A wire network of eight cells at flux 1/3 per square

· 1 1 2 2
· 1 3 2 ·
4 4 4 4 ·
5 6 7 8 ·

Equal digits mark the unit squares of one cell, and thin wires follow the cells' outlines. With f = 1/3 flux quanta per square, bound the lowest eigenvalue λ of (−i d/ds − a)², where a is the vector potential along a wire and junctions are Kirchhoff. In a superconductor, λ sets the Little–Parks shift of Tc.

Bounds are rounded outwards (lower ones down, upper ones up). Percentages come from the printed bounds.

From the picture's lower left corner, the junctions are at A(3, 4), B(3, 3), C(1, 2), D(2, 2), E(3, 2), F(4, 2), G(0, 1), H(1, 1), I(2, 1), J(3, 1), K(4, 1), L(1, 0), M(2, 0), N(3, 0). A ring of length P whose flux is δ from an integer costs at least (2πδ/P)². Share out each wire's kinetic energy among rings:

cells enclosed | wires | P | flux | level | share | share×level ≥
3 | BD BE DE | 4 | 1/3 | π²/36 | 1/10 | 0.0274
4 | CD CG DE EF FK GH HI IJ JK | 10 | 4/3 | π²/225 | 3/10 | 0.0131
5 | GH GL HL | 4 | 1/3 | π²/36 | 1/10 | 0.0274
6 | HI HL IM LM | 4 | 1/3 | π²/36 | 1/10 | 0.0274
7 | IJ IM JN MN | 4 | 1/3 | π²/36 | 1/10 | 0.0274
8 | JK JN KN | 4 | 1/3 | π²/36 | 1/10 | 0.0274
1, 3 | AB AC BE CD DE | 8 | 4/3 | π²/144 | 1/5 | 0.0137
2, 3 | AB AF BD DE EF | 10 | 4/3 | π²/225 | 3/10 | 0.0131
3, 4 | BD BE CD CG EF FK GH HI IJ JK | 12 | 5/3 | π²/324 | 1/10 | 0.0030
1, 2, 3 | AC AF CD DE EF | 12 | 7/3 | π²/324 | 1/10 | 0.0030
1, 2, 3, 4 | AC AF CG FK GH HI IJ JK | 16 | 11/3 | π²/576 | 2/5 | 0.0068
1, 2, 3, 4, 5, 6, 7 | AC AF CG FK GL JK JN LM MN | 18 | 14/3 | π²/729 | 1/10 | 0.0013
1, 2, 3, 4, 6, 7, 8 | AC AF CG FK GH HL KN LM MN | 18 | 14/3 | π²/729 | 1/10 | 0.0013

No wire's shares may exceed 1 in all, and each wire collects share×level from every ring through it. The phase θ is for later.

wire | cells beside it | ℓ | θ = 2πf∫x dy | share used | cost per probability
AB | 1, 2 | 1 | −2π | 1/2 | 0.0137 + 0.0131 = 0.0268
AC | 1 | 4 | −4π/3 | 9/10 | 0.0137 + 0.0030 + 0.0068 + 0.0013 + 0.0013 = 0.0261
AF | 2 | 5 | −6π | 1 | 0.0131 + 0.0030 + 0.0068 + 0.0013 + 0.0013 = 0.0255
BD | 1, 3 | 2 | −4π/3 | 1/2 | 0.0274 + 0.0131 + 0.0030 = 0.0435
BE | 2, 3 | 1 | −2π | 2/5 | 0.0274 + 0.0137 + 0.0030 = 0.0441
CD | 1, 4 | 1 | 0 | 7/10 | 0.0131 + 0.0137 + 0.0030 + 0.0030 = 0.0328
CG | 4 | 2 | 0 | 1 | 0.0131 + 0.0030 + 0.0068 + 0.0013 + 0.0013 = 0.0255
DE | 3, 4 | 1 | 0 | 1 | 0.0274 + 0.0131 + 0.0137 + 0.0131 + 0.0030 = 0.0703
EF | 2, 4 | 1 | 0 | 4/5 | 0.0131 + 0.0131 + 0.0030 + 0.0030 = 0.0322
FK | 4 | 1 | −8π/3 | 1 | 0.0131 + 0.0030 + 0.0068 + 0.0013 + 0.0013 = 0.0255
GH | 4, 5 | 1 | 0 | 1 | 0.0131 + 0.0274 + 0.0030 + 0.0068 + 0.0013 = 0.0516
GL | 5 | 2 | 0 | 1/5 | 0.0274 + 0.0013 = 0.0287
HI | 4, 6 | 1 | 0 | 9/10 | 0.0131 + 0.0274 + 0.0030 + 0.0068 = 0.0503
HL | 5, 6 | 1 | −2π/3 | 3/10 | 0.0274 + 0.0274 + 0.0013 = 0.0561
IJ | 4, 7 | 1 | 0 | 9/10 | 0.0131 + 0.0274 + 0.0030 + 0.0068 = 0.0503
IM | 6, 7 | 1 | −4π/3 | 1/5 | 0.0274 + 0.0274 = 0.0548
JK | 4, 8 | 1 | 0 | 1 | 0.0131 + 0.0274 + 0.0030 + 0.0068 + 0.0013 = 0.0516
JN | 7, 8 | 1 | −2π | 3/10 | 0.0274 + 0.0274 + 0.0013 = 0.0561
KN | 8 | 2 | −8π/3 | 1/5 | 0.0274 + 0.0013 = 0.0287
LM | 6 | 1 | 0 | 3/10 | 0.0274 + 0.0013 + 0.0013 = 0.0300
MN | 7 | 1 | 0 | 3/10 | 0.0274 + 0.0013 + 0.0013 = 0.0300

The cheapest wire bounds the whole, so λ ≥ 0.0255, set by AF, CG and FK. From above, London's trial state has constant modulus. If its phase winds (1, 1, 0, 2, 0, 0, 0, 0) times around the cells, its loop currents 2πj obey Kirchhoff's equations, with lengths as resistances and winding − flux as the source:

8j₁ − j₂ − 2j₃ − j₄ = 1 − 1
−j₁ + 8j₂ − j₃ − j₄ = 1 − 1
−2j₁ − j₂ + 4j₃ − j₄ = −1/3
−j₁ − j₂ − j₃ + 10j₄ − j₅ − j₆ − j₇ − j₈ = 2 − 4/3
−j₄ + 4j₅ − j₆ = −1/3
−j₄ − j₅ + 4j₆ − j₇ = −1/3
−j₄ − j₆ + 4j₇ − j₈ = −1/3
−j₄ − j₇ + 4j₈ = −1/3

Thus j ≈ (−0.02804, −0.01668, −0.10230, −0.00309, −0.12233, −0.15292, −0.15292, −0.12233), and Σj×(right side) ≈ 0.21554. Times 4π², over the total length 32, this gives λ ≤ 0.2660. The windings (1, 1, 0, 2, 0, 0, 1, 0) give the next-lowest value, 0.2770.

Solving on each wire gives an exact count. The levels below k² number Σ⌊kℓ/π⌋ plus the negative pivots of the Hermitian matrix with diagonal Σ cot kℓ and off-diagonals −Σexp(iθ)/sin kℓ.

Here every kℓ is below π, so only the pivots count.

k | pivots, A to N | count
0.3061 | 3.57, 4.66, 4.42, 4.03, 4.96, 2.27, 3.95, 6.70, 7.85, 8.09, 0.621, 3.93, 5.47, 0.165 | 0
0.3062 | 3.56, 4.66, 4.42, 4.03, 4.96, 2.26, 3.94, 6.70, 7.85, 8.09, 0.600, 3.86, 5.41, −0.138 | 1

The count gives 0.093697 ≤ λ ≤ 0.093759. The rings reach 27% of that upper bound, and London's exceeds it by 184%.

The three methods at this and other fields:

flux f | rings' bound, best shares | λ | London's bound | windings
1/20 | 0.0206 | 0.0393 to 0.0394 | 0.0411 | (0, 0, 0, 0, 0, 0, 0, 0)
1/10 | 0.0383 | 0.0741 to 0.0742 | 0.0820 | (0, 0, 0, 1, 0, 0, 0, 0)
1/5 | 0.0363 | 0.122 to 0.123 | 0.138 | (1, 1, 0, 1, 0, 0, 0, 0)
3/10 | 0.0234 | 0.0769 to 0.0770 | 0.219 | (1, 1, 0, 2, 0, 0, 0, 0)
1/3 | 0.0271 | 0.093697 to 0.093759 | 0.266 | (1, 1, 0, 2, 0, 0, 0, 0)
2/5 | 0.0403 | 0.127 to 0.128 | 0.332 | (1, 1, 0, 2, 0, 0, 1, 0)
1/2 | 0.0593 | 0.153 to 0.154 | 0.346 | (2, 2, 0, 2, 0, 1, 0, 1)